Driven Jaynes–Cummings model: fourth level of a sector

A doublet (σz = ±1, σ₊ = σ₋† = |↑⟩⟨↓|) couples to an untruncated oscillator a. In units of a's quantum,
H = a†a + 0.1σz + 0.8(aσ₊ + a†σ₋) + (σ₊ + σ₋).
Enclose the fourth-lowest eigenvalue E among the states that H connects to |0,↓⟩ (no quanta).

Bounds are rounded outwards (lower ones down, upper ones up). Gaps come from the printed numbers.

aσ₊ annihilates |0,↓⟩, and σ₊ and a†σ₋ alternately generate |0,↓⟩, |0,↑⟩, |1,↓⟩, |1,↑⟩, |2,↓⟩, …. In this chain d(n) = ⟨n|H|n⟩ and β(n) = ⟨n−1|H|n⟩², counting sites from 0.
|j,↓⟩: d(2j) = j − 0.1, β(2j) = 0.64j.
|j,↑⟩: d(2j+1) = j + 0.1, β(2j+1) = 1.
Thus d = −0.1, 0.1, 0.9, 1.1, 1.9, 2.1, 2.9, 3.1, … and β = 0, 1, 0.64, 1, 1.28, 1, 1.92, 1, ….

For any weight q > 0, a link can lower the energy by at most qψ(n)² + (β/q)ψ(n−1)², by a completed square. So H ≥ diag R, with R(n) = d(n) − q(n) − β(n+1)/q(n+1) and q(0) = 0. For the tail, q(2j) = 0.5j and q(2j+1) = 1.6 give
R(2j) = j − 0.1 − 0.5j − 0.625 = 0.5j − 0.725,
R(2j+1) = j + 0.1 − 1.6 − 1.28 = j − 2.78.
Beyond site 11, R(n) ≥ R(12) = 2.275 ≥ x = 0.917, so there the pivots of H − x, eliminated inwards by p(n) = d(n) − x − β(n+1)/p(n+1), are at least q(n). From q(12) = 3, rounding down:
p(11): 4.183 − 3.84/3 → 2.903
p(10): 3.983 − 1/2.903 → 3.638
p(9): 3.183 − 3.2/3.638 → 2.303
p(8): 2.983 − 1/2.303 → 2.548
p(7): 2.183 − 2.56/2.548 → 1.178
p(6): 1.983 − 1/1.178 → 1.134
p(5): 1.183 − 1.92/1.134 → −0.511
p(4): 0.983 + 1/0.511 → 2.939
p(3): 0.183 − 1.28/2.939 → −0.253
p(2): −0.017 + 1/0.253 → 3.935
p(1): −0.817 − 0.64/3.935 → −0.98
p(0): −1.017 + 1/0.98 → 0.003
With three negative pivots, Sylvester's law of inertia allows at most three levels below x, so E ≥ 0.917.

Cutting the chain after site 11 can only raise each level (Ritz). At x = 0.92, rounding up:
p(11): 4.18 → 4.18
p(10): 3.98 − 1/4.18 → 3.741
p(9): 3.18 − 3.2/3.741 → 2.325
p(8): 2.98 − 1/2.325 → 2.55
p(7): 2.18 − 2.56/2.55 → 1.177
p(6): 1.98 − 1/1.177 → 1.131
p(5): 1.18 − 1.92/1.131 → −0.517
p(4): 0.98 + 1/0.517 → 2.915
p(3): 0.18 − 1.28/2.915 → −0.259
p(2): −0.02 + 1/0.259 → 3.842
p(1): −0.82 − 0.64/3.842 → −0.986
p(0): −1.02 + 1/0.986 → −0.005
Four are negative, so E < 0.92.

Likewise, with more digits and enough sites to converge, for levels 1 to 5:
level | uncoupled | lower | upper
1 | −0.1 | −1.2096 | −1.2095
2 | 0.1 | −0.3526 | −0.3525
3 | 0.9 | 0.4385 | 0.4386
4 | 1.1 | 0.9181 | 0.9182
5 | 1.9 | 1.4644 | 1.4645
Levels 3 and 4 stay at least 0.479 apart.

Levels 3 to 5 have the mean spacing D ≈ 0.513. Each row is a separate certificate, whose pivots keep more digits than the worked ones.
last site kept | lower (pivots) | upper (chain cut there) | gap/D | time
3 | −0.78 (tail) | 2.20 | 5.8 | 3 ms
5 | 0.22 (tail) | 1.35 | 2.2 | 2 ms
7 | 0.885 | 0.975 | 0.18 | 2 ms
9 | 0.9145 | 0.9223 | 0.015 | 3 ms
12 | 0.918173 | 0.918189 | 3.1e-5 | 3 ms
15 | 0.9181837737 | 0.9181837808 | 1.4e-8 | 4 ms
(tail): set by the least R further out.

The uncertified eigenvector's largest weights are 24% on |0,↑⟩, 23% on |0,↓⟩ and 15% on |1,↑⟩, with ⟨a†a⟩ ≈ 1.23 and ⟨σz⟩ ≈ 0.147.